Hydrogen in a spherical cavity with a screening cloud: Temple and Lehmann bounds

In atomic units, H = −½∇² − 1/r + 0.375 − 0.0078125r² acts in the 3D continuum region r < 4, with ψ = 0 at r = 4. The terms after the first two are the potential of a uniform cloud of charge −1 that fills the ball. Enclose E, the lowest level with ℓ = 2. Levels are counted within that sector.

Bounds, including intermediate ones, are rounded outwards (lower ones down, upper ones up). Gaps and percentages come from the printed numbers.

If E < ρ ≤ E₂, the second level, then (H − E)(H − ρ) ≥ 0. That gives Temple's E ≥ ⟨H⟩ − variance/(ρ − ⟨H⟩) whenever ⟨H⟩ < ρ. The terms 0.375 − 0.0078125r² are at least 0.25. Removing the wall at r = 4 lowers every level, to the Coulomb level n = 2 + 2 = 4, so E₂ ≥ −1²/(2·4²) + 0.25 ≥ 0.2187. A share 0.15 of the kinetic energy holds −1/r above its level n = 3, −(1/18)/0.15. The other 0.85 sees the empty cavity, whose second level exceeds 2.584, so E₂ ≥ 0.85·2.584 − (1/18)/0.15 + 0.25 ≥ 2.076. The tangent 1/r ≤ (9/8)/r² + 2/9 turns the empty cavity's Bessel order 5/2 into 2. That function's second positive zero exceeds 8.417, so E₂ ≥ 8.417²/32 − 2/9 + 0.25 ≥ 2.241. Rounding down, take ρ = 2.2.

Put r = 4x and write the radial function as r² f(x). On 0 < x < 1,
  Hf = [−x f″ − 6f′ − (8 − 12x + 4x³)f]/(32x).
The measure is x⁶ dx, and f needs f(1) = 0. The first three basis functions are
  f₁ = 1 − x,  Hf₁ = −(1/16)/x + 5/8 − (3/8)x − (1/8)x² + (1/8)x³
  f₂ = x − x²,  Hf₂ = −(3/16)/x + 3/16 + (5/8)x − (3/8)x² − (1/8)x³ + (1/8)x⁴
  f₃ = x² − x³,  Hf₃ = −7/16 + ½x + (5/8)x² − (3/8)x³ − (1/8)x⁴ + (1/8)x⁵
i, j | ⟨fᵢ, fⱼ⟩ | ⟨fᵢ, Hfⱼ⟩ | ⟨Hfᵢ, Hfⱼ⟩
1, 1 | 1/252 | 467/110880 | 21887/3294720
1, 2 | 1/360 | 1423/443520 | 298373/46126080
2, 2 | 1/495 | 7627/2882880 | 16001/2306304
1, 3 | 1/495 | 2077/823680 | 48739/7687680
2, 3 | 1/660 | 1413/640640 | 332291/46126080
3, 3 | 1/858 | 2773/1441440 | 3050627/392071680

Alone, f₁ has ⟨H⟩ = 467/440 ≈ 1.061 and variance 0.5476. Subtracting 0.5476/1.139 ≈ 0.481 gives E ≥ 0.580.
The 2×2 secular equation 768768ε² − 3023968ε + 2170395 = 0 has roots 0.94454 and 2.9890 (rounded up), so E ≤ 0.94454. Lehmann's vector, which maximizes the Temple bound, is near
  f = 13f₁ − 10f₂ = 13 − 23x + 10x²,
  Hf = (17/16)/x + 25/4 − (89/8)x + (17/8)x² + (23/8)x³ − (5/4)x⁴,
with ⟨H⟩ = 102457/108420 ≈ 0.94500 and variance 0.001882. Subtracting 0.001882/1.255 ≈ 0.00150 gives E ≥ 0.94350.
The 3×3 secular equation ε³ − 9.59478ε² + 23.1957ε − 14.1915 ≈ 0 has roots 0.94449, 2.4065 and 6.2439 (rounded up), so E ≤ 0.94449. Lehmann's vector is near
  f = 20f₁ − 19f₂ + 3f₃ = 20 − 39x + 22x² − 3x³,
  Hf = (37/16)/x + 61/8 − (143/8)x + (13/2)x² + (15/4)x³ − (11/4)x⁴ + (3/8)x⁵,
with ⟨H⟩ = 97239/102944 ≈ 0.9445815 and variance 0.0011460. Subtracting 0.0011460/1.2554 ≈ 0.0009129 gives E ≥ 0.943668.

More polynomials close the gap, which is given relative to Δ = E₂ − E ≈ 1.45:
functions | Ritz upper | Temple with Ritz's vector | Lehmann lower | gap/Δ | seconds
1 | 1.07 | 0.58 | 0.58 | 0.34 | 0.002
2 | 0.94454 | 0.94125 | 0.94358 | 6.6e-4 | 0.002
3 | 0.94449 | 0.94268 | 0.94373 | 5.2e-4 | 0.004
4 | 0.9443367 | 0.9443277 | 0.9443339 | 1.9e-6 | 0.004
6 | 0.944336376808 | 0.944336376701 | 0.944336376750 | 4.0e-11 | 0.007

The lower bound that each floor gives, with three functions (the last is min Hψ/ψ for a polynomial with one node):
floor | ρ | Lehmann
free atom | 0.2187 | no bound
shared kinetic energy | 2.076 | 0.943636
inverse-square tangent | 2.241 | 0.943759
local energy | 2.39 | 0.943846
At ρ = 2.2, raising the lower bound from 0.94373 to 0.944336376750 closes 80% of the 3-function gap.

Local-energy bounds on the lowest level at four values of ℓ:
ℓ | lower | upper
0 | −0.1264 | −0.1263
1 | 0.4775 | 0.4776
2 | 0.9443 | 0.9444
3 | 1.4588 | 1.4589
So E lies above the lowest levels of ℓ = 0 and 1, and below every level of ℓ = 3.